The ground-state spin of spins 1 on a 10-site fragment of the triangular lattice

All 10 sites have spin s = 1. H = Σ J Sᵢ·Sⱼ over 15 bonds:
J = 2 on 1–2, 1–3, 2–6, 3–6, 4–5, 5–6, 6–7, 7–8
J = 1 on 2–3, 2–5, 3–7, 4–9, 5–9, 7–10, 8–10
Without diagonalizing, which total spin from 0 to 10 has the least energy E(S)? M is the total Sᶻ.

Bounds are rounded outwards (lower ones down, upper ones up). Differences and the percentage come from the printed bounds.

Lieb–Mattis fails on the loop 1–2–3–1, with its 3 antiferromagnetic bonds. A best collinear state turns 2, 3, 5, 7 down and frustrates 2–3, 2–5, 3–7, 4–9, 8–10, for an energy −23 + 2×5 = −13 and |M| = 2. Others tie with it at |M| = 0.

S(A) sums the spins on the sites A, and a ⊗ b → c gives the sizes of two spins and of their sum. In a coupled state Sᵢ acts as gᵢS(A) (projection theorem), with g = 1 at first. Joining A to B adds the energy K times the product S(A)·S(B), where K = Σ J gᵢgⱼ over the bonds between them:
  Align S(1,6) to 2: g = 1/2.
  Align S(2,3) to 2: g = 1/2, inner bonds 1×1 = 1.
  S₉ with S₁₀, 1 ⊗ 1 → 0: product (0 − 2 − 2)/2 = −2, K = 0, energy 0.
  S₄ with S₅, 1 ⊗ 1 → 0: product (0 − 2 − 2)/2 = −2, K = 2, energy −4.
  S₇ with S₈, 1 ⊗ 1 → 0: product (0 − 2 − 2)/2 = −2, K = 2, energy −4.
  S(1,6) with S(2,3), 2 ⊗ 2 → 0: product (0 − 6 − 6)/2 = −6, K = 4×2×(1/2)×(1/2) = 2, energy −12.
So min E ≤ 1 − 2×4 − 12 = −19, with S = 0. A matrix-product state certifies E(0) ≤ −20.481. Any sector with a lower bound above that is out.

Split H − 4.4M into solvable pieces, whose minima add up to a lower bound. M′ is a piece's own M:
  0.6 S₁·S₂ − M′ is least at 1 ⊗ 1 → 1: 0.6×(−1) − 1×1 = −1.6; likewise S₁·S₃
  0.6 S₄·S₅ − 0.6M′ is least at 1 ⊗ 1 → 0: 0.6×(−2) − 0.6×0 = −1.2; likewise S₇·S₈
  0.4 S₅·S(4,6) − 0.8M′ is least at 1 ⊗ 2 → 1: 0.4×(−3) − 0.8×1 = −2; likewise S₇·S(6,8)
  0.6 S₆·S(2,3,5,7) is least at 1 ⊗ 4 → 3: 0.6×(−5) = −3
  0.5 S(1,2,3)² − 1.6M′ is least at spin 1: 0.5×2 − 1.6×1 = −0.6
  0.5 S(2,5,6)² − M′ is least at spin 0: 0.5×0 − 1×0 = 0; likewise S(3,6,7)²
  0.5 S(4,5,9)² − 2M′ is least at spin 1: 0.5×2 − 2×1 = −1; likewise S(7,8,10)²
  0.4 S(1,6)·S(2,3) − 0.8M′ is least at 2 ⊗ 2 → 1: 0.4×(−5) − 0.8×1 = −2.8
Bonds in several pieces get their full J: 1 + 0.6 + 0.4 = 2 on 1–2, 2–6, 4–5, 5–6 (and bonds equivalent by symmetry). The pieces' fields total 1.6 + 2×1 + 0.8 = 4.4 on 1, 2, 3; 2 + 0.8 + 0.6 = 3.4 on 4, 8; 2 + 1 + 0.8 + 0.6 = 4.4 on 5, 7; 2×1 + 3×0.8 = 4.4 on 6; 2 on 9, 10. The field missing on single spins costs at most 2×1×1 + 2×2.4×1 = 6.8. Subtract the squares' s(s+1) terms, 15. The sum is −2×1.6 − 2×1.2 − 2×2 − 3 − 0.6 − 2×1 − 2.8 − 6.8 − 15 = −39.8, so at M = S, E(S) ≥ −39.8 + 4.4S. That reaches −20.481 at S ≈ 4.39, and excludes S ≥ 5.

A moment bound minimizes ⟨H⟩ requiring only ⟨O†O⟩ ≥ 0 for spin polynomials O of a given degree (at degree 3, scalars and vectors on connected sites), and that S² acts as S(S+1) in the moments used. Optimality adds two facts about a sector's lowest state: ⟨[H, Sᵢ·Sⱼ×Sₖ]⟩ = 0, and ⟨[O, [H, O]]⟩ ≥ 0 for O = Σ c Sᵢ·Sⱼ. Certified bounds on E(S) (costs are for S = 0), with a dash where one wasn't run:
S | multiplets | degree 1 (25 moments, <0.1 s) ≥ | degree 2 (560, 0.4 s) ≥ | + optimality (560, 0.6 s) ≥ | + degree 3 (1938, 5 s) ≥ | trial ≤
0 | 603 | −26.995 | −21.138 | −21.031 | −20.560 | −20.481
1 | 1585 | −27.001 | −21.141 | −21.032 | −20.532 | −20.416
2 | 2025 | −26.859 | −20.759 | −20.643 | −20.328 | –
3 | 1890 | −26.203 | −19.413 | – | – | –
4 | 1398 | −24.970 | −17.080 | – | – | –
The spins not listed are already excluded.

Degree 1 removes none; degree 2 removes S = 3 and 4; optimality removes none; degree 3 removes S = 2. E(0) is enclosed to 0.079 (0.39% of 20.481). The bounds don't decide between S = 0 and 1. The trial energy for S = 1 is 0.065 above that for 0, and E(1) is enclosed to 0.116.

Uncertified, symmetrized ⟨Sᵢ·Sⱼ⟩ at S = 0 in the last relaxation (trial state in brackets), for one bond of each symmetry class: −1.48 (−1.49) on 1–2, 0.95 (0.98) on 2–3, 0.45 (0.52) on 2–5, −1.22 (−1.24) on 2–6, −1.33 (−1.27) on 4–5, −0.84 (−0.88) on 4–9, −0.95 (−0.96) on 5–6, −0.39 (−0.45) on 5–9.